Closed-form bounds for a C₂₁H₁₅ radical with four hexagons in the Hubbard model

The molecule is C₂₁H₁₅, with the SMILES [CH2]C=Cc1cccc2cc3cc4ccccc4cc3cc12. Its 21 carbons, numbered in that order, have one π orbital each, and the 24 bonds are 1–2–…–21, 4–21, 8–21, 10–19 and 12–17. The Hamiltonian is H = −t Σ hᵢⱼ + U Σ nᵢ↑nᵢ↓, where hᵢⱼ = Σσ (c†ᵢσ cⱼσ + h.c.) hops along a bond. Here t = 1 and U = 8, so energies are in units of t.

We bracket E₀, the lowest energy of this finite lattice model with 21 π electrons, from the bond graph and its spectrum. Working figures are rounded, while bounds come from interval arithmetic.

Bounds are rounded outwards (lower ones down, upper ones up), and working figures to the nearest. Gaps and percentages come from the printed bounds, and a percentage after “at least” is rounded down.

The graph is bipartite, with the 11 atoms 1, 3, 5, 7, 9, 11, 13, 15, 17, 19 and 21 on one sublattice and 10 on the other, so by Lieb's theorem the ground state has spin 1/2. Its adjacency matrix A has one zero eigenvalue, and the others are ±x, where y = x² solves y¹⁰ − 24y⁹ + 242y⁸ − … + 100 = 0. So x = 2.4861, 2.2447, 1.8563, 1.6016, 1.4142, 1.2884, 1.1495, 1, 0.8146 and 0.3533. Dropping the repulsion gives E₀ ≥ −2Σx ≥ −28.418.

At half filling the repulsion equals 4Σ(nᵢ − 1)². Give each atom all of its repulsion and half of each hop. Its d neighbours act as one orbital with hopping √d/2, so that star's lowest energy is 2 − √(4 + d). With one of degree 1, 13 of degree 2 and seven of degree 3, E₀ ≥ −0.2361 − 13×0.4495 − 7×0.6458 = −10.6002.

Langer and Mattis's bound splits H − 42 by spin, into two copies of Tσ + 2Σsᵢ(nᵢσ − ½), where Tσ is one spin's hopping and sᵢ = 2nᵢ,−σ − 1 = ±1 is conserved. With s the diagonal matrix of those signs, each is at least −½tr√(A² + 4 − 2(As + sA)). Changing sign on one sublattice reverses only the last term, so by concavity it can be dropped:
E₀ ≥ 42 − tr√(A² + 4) ≈ 42 − 2(3.1907 + 3.0064 + 2.7287 + 2.5622 + 2.4495 + 2.3791 + 2.3068 + 2.2361 + 2.1595 + 2.0310) − 2 = −10.1000, and the certified bound is E₀ ≥ −10.101.

For upper bounds, let the two spins fill the negative levels of −A with opposite staggered potentials ±Δ. At Δ = 3.7, with ω = √(x² + Δ²), each eigenvalue ±x contributes −x²/ω to the hopping energy and Δ/ω to the total staggered moment.

x | eigenvalues | ω | x²/ω | Δ/ω
2.4861 | 2 | 4.4577 | 1.3865 | 0.8300
2.2447 | 2 | 4.3277 | 1.1643 | 0.8550
1.8563 | 2 | 4.1395 | 0.8324 | 0.8938
1.6016 | 2 | 4.0318 | 0.6362 | 0.9177
1.4142 | 2 | 3.9611 | 0.5049 | 0.9341
1.2884 | 2 | 3.9179 | 0.4237 | 0.9444
1.1495 | 2 | 3.8744 | 0.3410 | 0.9550
1.0000 | 2 | 3.8328 | 0.2609 | 0.9654
0.8146 | 2 | 3.7886 | 0.1751 | 0.9766
0.3533 | 2 | 3.7168 | 0.0336 | 0.9955
0.0000 | 1 | 3.7000 | 0.0000 | 1.0000

The hopping energy is −11.5172, and the moment per atom is m = 0.93024. Each atom's double occupancy is (1 − mᵢ²)/4, and uneven moments only lower the total, so this spin-density wave's repulsion is at most 42(1 − m²) ≈ 5.6554, and E₀ ≤ −5.861. A self-consistent unrestricted determinant reaches −5.871, with |n↑ − n↓| = 0.97 (1), 0.94 (2, 3, 5, 6, 7, 9, 11, 13, 14, 15, 16, 18, 20) and 0.91 (4, 8, 10, 12, 17, 19, 21) on the atoms in brackets.

A product of singlets puts the six-electron ground state on the hexagons {4, 5, 6, 7, 8, 21} and {10, 11, 12, 17, 18, 19} (at most −2.0481 each) and the two-electron one on 2–3, 13–14 and 15–16 (4 − √20 = −0.4721 each), and leaves one electron on each of atoms 1, 9 and 20. The other nine bonds average to zero, so E₀ ≤ −5.512.

With the unrestricted determinant, −10.101 ≤ E₀ ≤ −5.871, a gap of 72% of that state's binding energy from separate atoms. A matrix-product state of bond dimension 200 reaches −7.537, so at least 39% of that gap is on the upper side. Redoing the closed-form constructions at other U gives:

U | E₀ ≥ | ≤ spin-density wave | ≤ product of singlets | gap to the best of these
0.5 | −26.063 | −25.798 | −19.847 | 1.0%
1 | −23.984 | −23.188 | −17.886 | 3.4%
2 | −20.515 | −18.077 | −14.527 | 13%
4 | −15.570 | −11.015 | −9.822 | 41%
16 | −5.686 | −2.982 | −2.859 | 91%